Choosing moments to bound the energy of a C₁₂H₁₂ dianion with one hexagon in the Hubbard model

The neutral parent is C₁₂H₁₂, with the SMILES C=CC=C1C=CC=CC1=CC=C. Its 12 carbons, numbered in that order, have one π orbital each, and the 12 bonds are 1–2–…–12 and 4–9. The Hamiltonian is H = −t Σ hᵢⱼ + U Σ nᵢ↑nᵢ↓, where hᵢⱼ = Σσ (c†ᵢσ cⱼσ + h.c.) hops along a bond. Here t = 1 and U = 4, so energies are in units of t.

E₀ is the lowest energy of this finite lattice model with 14 π electrons. Which of 12 families of constraints raise a lower bound on it most cheaply?

Bounds are rounded outwards (lower ones down, upper ones up). Unless stated otherwise, gaps and percentages come from the printed numbers.

The Hückel levels are ±2.263, ±1.596, ±1.516, ±1 (twice) and ±0.183, so 14 free electrons close a shell below a gap of 0.817, at a total of −14.75. With the interaction, the best determinant found, which breaks spin symmetry with |n↑ − n↓| up to 0.80, gives E₀ ≤ 0.7972, and a Lanczos vector of spin 0 over 627,264 determinants gives E₀ ≤ −1.0488. Their difference, 1.8460, serves as the correlation energy.

A ground state makes the matrix ⟨A†B⟩ positive semidefinite for A, B in any list of operators, and has ⟨A†(Σnᵢ − 14)⟩ = 0, so the least ⟨H⟩ under these conditions is a lower bound. The first list has 1, cᵢσ, nᵢ, nᵢ↑nᵢ↓, cᵢ↑cᵢ↓, the spins Sᵢ and their adjoints. Averaging over spin rotations and the symmetry (1↔12, 2↔11, 3↔10, 4↔9, 5↔8, 6↔7) leaves 258 unknown moments, and the bound is −6.7500. No state has the optimal moments found. They make atom 2 empty, single and double with probabilities p₀ = 0.000, p₁ = 0.987 and p₂ = 0.013, for which Cauchy–Schwarz limits √(⟨h₁₂⟩² + ⟨h₂₃⟩²) to √(8p₁)(√p₀ + √p₂) = 0.32, yet they have √(1.514² + 1.217²) = 1.94.

At atom 4 the equations of motion are
  [c₄↑, H] = −c₃↑ − c₅↑ − c₉↑ + 4n₄↓c₄↑,
  [n₄↓c₄↑, H] = 4n₄↓c₄↑ − (n₄↓c₃↑ − S⁻₄c₃↓ + c†₃↓c₄↑c₄↓) − (n₄↓c₅↑ − S⁻₄c₅↓ + c†₅↓c₄↑c₄↓) − (n₄↓c₉↑ − S⁻₄c₉↓ + c†₉↓c₄↑c₄↓).
They suggest some of these 12 candidates, each taken together with adjoints, spin-rotated images and i ↔ j:
- Hubbard operators: nᵢ↓cᵢ↑ on the 12 atoms
- hops: Σσ c†ᵢσ cⱼσ on the 12 bonds
- triplet pairs: cᵢ↑cⱼ↑ on the 12 bonds
- spin-dressed electrons: Sᶻᵢcⱼ↑ + S⁻ᵢcⱼ↓ on the 12 bonds
- charge-dressed electrons: nᵢcⱼ↑ on the 12 bonds
- pair-dressed holes: c†ⱼ↓cᵢ↑cᵢ↓ on the 12 bonds
- spin-3/2 operators: S⁺ᵢcⱼ↓ on the 12 bonds
- exchange operators: Sᵢ·Sⱼ on the 12 bonds
- distant spin dressings: Sᶻᵢcₖ↑ + S⁻ᵢcₖ↓ on the 14 pairs i, k two bonds apart
- distant hops: c†ᵢσ cₖσ′ on the 14 pairs i, k two bonds apart
- two-site density matrices: ρ ⪰ 0 on the 12 bonds
- three-site density matrices: ρ ⪰ 0 on the 14 connected triples

Each round tries every candidate left. The table gives the share of the remaining gap that it closes, and in brackets the moments that it adds. Of those that close at least 2% and a third of the round's largest share, the best per added moment is kept. A row ends when its family is kept. We stop after six rounds. Figures for sets whose bounds aren't printed use unrounded values.

candidate | round 1 | round 2 | round 3 | round 4 | round 5 | round 6
Hubbard operators | 77% (102) | 68% (83)
hops | 25% (204) | 22% (192) | 0% (192) | 0% (192) | 1% (150) | 0.3% (150)
triplet pairs | 0% (36) | 0% (36) | 0% (36) | 0% (36) | 0% (29) | 0% (29)
spin-dressed electrons | 0% (269) | 37% (250) | 48% (370)
charge-dressed electrons | 33% (269) | 14% (250) | 12% (370) | 12% (585) | 10% (501) | 11% (741)
pair-dressed holes | 47% (255) | 23% (243) | 7% (363) | 12% (578) | 11% (501) | 13% (724)
spin-3/2 operators | 0% (172) | 4% (158) | 0% (158) | 2% (109) | 0% (109) | <0.1% (86)
exchange operators | 0% (156) | 0% (156) | 0% (156) | 0% (156) | 0% (121) | 0% (121)
distant spin dressings | 0% (337) | 8% (337) | 20% (444) | 23% (707) | 19% (679)
distant hops | 0% (393) | 4% (393) | 1% (379) | 0.2% (348) | 0% (341) | <0.1% (308)
two-site density matrices | 43% (19)
three-site density matrices | 77% (516) | 59% (497) | 45% (476) | 37% (399)

round | added | moments | largest block | seconds for the kept set | E₀ ≥ | gap/correlation energy
1 | two-site density matrices | 277 | 12 | 0.3 | −4.3108 | 177%
2 | Hubbard operators | 360 | 12 | 0.3 | −2.0835 | 56%
3 | spin-dressed electrons | 730 | 24 | 1.0 | −1.5861 | 29%
4 | three-site density matrices | 1129 | 24 | 2.7 | −1.3890 | 18%
5 | distant spin dressings | 1808 | 38 | 6.8 | −1.3258 | 15%
6 | pair-dressed holes | 2532 | 50 | 15 | −1.2902 | 13%

The spin-dressed electrons work together with the two-site density matrices: they raise the bound by under 0.001 in round 1, but by 1.220 in round 2. Once the Hubbard operators are in, the gain from three-site density matrices falls from 1.925 to 0.464. Leaving one family out of the final set multiplies its gap by 1.00 (two-site density matrices), 2.1 (Hubbard operators), 1.62 (spin-dressed electrons), 1.45 (three-site density matrices), 1.26 (distant spin dressings) and 1.15 (pair-dressed holes).

Here are some uncertified moments of the optima found, beside the symmetry-averaged trial state's. Some spin correlations are left out.

moment | round 1 | round 2 | round 6 | trial state
⟨n₁⟩ | 1.357 | 1.105 | 1.151 | 1.151
⟨n₂⟩ | 1.206 | 1.152 | 1.139 | 1.133
⟨n₃⟩ | 1.194 | 1.195 | 1.238 | 1.260
⟨n₄⟩ | 1.102 | 1.205 | 1.163 | 1.154
⟨n₅⟩ | 1.081 | 1.172 | 1.166 | 1.168
⟨n₆⟩ | 1.059 | 1.172 | 1.143 | 1.134
⟨n₁↑n₁↓⟩ | 0.381 | 0.145 | 0.192 | 0.194
⟨n₂↑n₂↓⟩ | 0.271 | 0.228 | 0.217 | 0.214
⟨n₃↑n₃↓⟩ | 0.232 | 0.245 | 0.289 | 0.312
⟨n₄↑n₄↓⟩ | 0.131 | 0.260 | 0.246 | 0.249
⟨n₅↑n₅↓⟩ | 0.128 | 0.220 | 0.226 | 0.236
⟨n₆↑n₆↓⟩ | 0.119 | 0.230 | 0.212 | 0.212
⟨h₁₂⟩ | 1.240 | 1.233 | 1.214 | 1.263
⟨h₂₃⟩ | 1.291 | 1.118 | 0.995 | 0.959
⟨h₃₄⟩ | 1.098 | 0.974 | 1.027 | 1.031
⟨h₄₅⟩ | 1.123 | 0.989 | 0.973 | 0.977
⟨h₄₉⟩ | 1.031 | 0.798 | 0.771 | 0.765
⟨h₅₆⟩ | 1.271 | 1.082 | 1.048 | 1.037
⟨h₆₇⟩ | 1.327 | 1.110 | 1.062 | 1.077
⟨S₁·S₂⟩ | – | – | −0.379 | −0.407
⟨S₂·S₃⟩ | – | – | −0.194 | −0.166
⟨S₃·S₄⟩ | – | – | −0.193 | −0.194
⟨S₄·S₅⟩ | – | – | −0.194 | −0.189
⟨S₄·S₉⟩ | – | – | −0.107 | −0.100
⟨S₅·S₆⟩ | – | – | −0.252 | −0.241

With the multipliers checked in interval arithmetic, the families kept give −1.2902 ≤ E₀ ≤ −1.0488. For other values of U, here is the bracket with the first list and Hubbard operators, and the share of it that one more family closes.

U | 1 | 2 | 8 | 16
E₀ ≤ | −10.801 | −7.233 | 9.060 | 26.457
E₀ ≥ | −10.963 | −7.781 | 6.961 | 23.952
hops | 0% | 0% | 0% | 0%
triplet pairs | 0% | 0% | 0% | 0%
spin-dressed electrons | 58% | 59% | 58% | 59%
charge-dressed electrons | 30% | 26% | 32% | 41%
pair-dressed holes | 10% | 9% | 5% | 2%
spin-3/2 operators | 0% | 0% | 0% | 0%
exchange operators | 0% | 0% | 0% | 0%
distant spin dressings | 34% | 32% | 27% | 24%
distant hops | 0% | 0% | 0% | 0%
two-site density matrices | 4% | 9% | 39% | 57%
three-site density matrices | 38% | 49% | 65% | 74%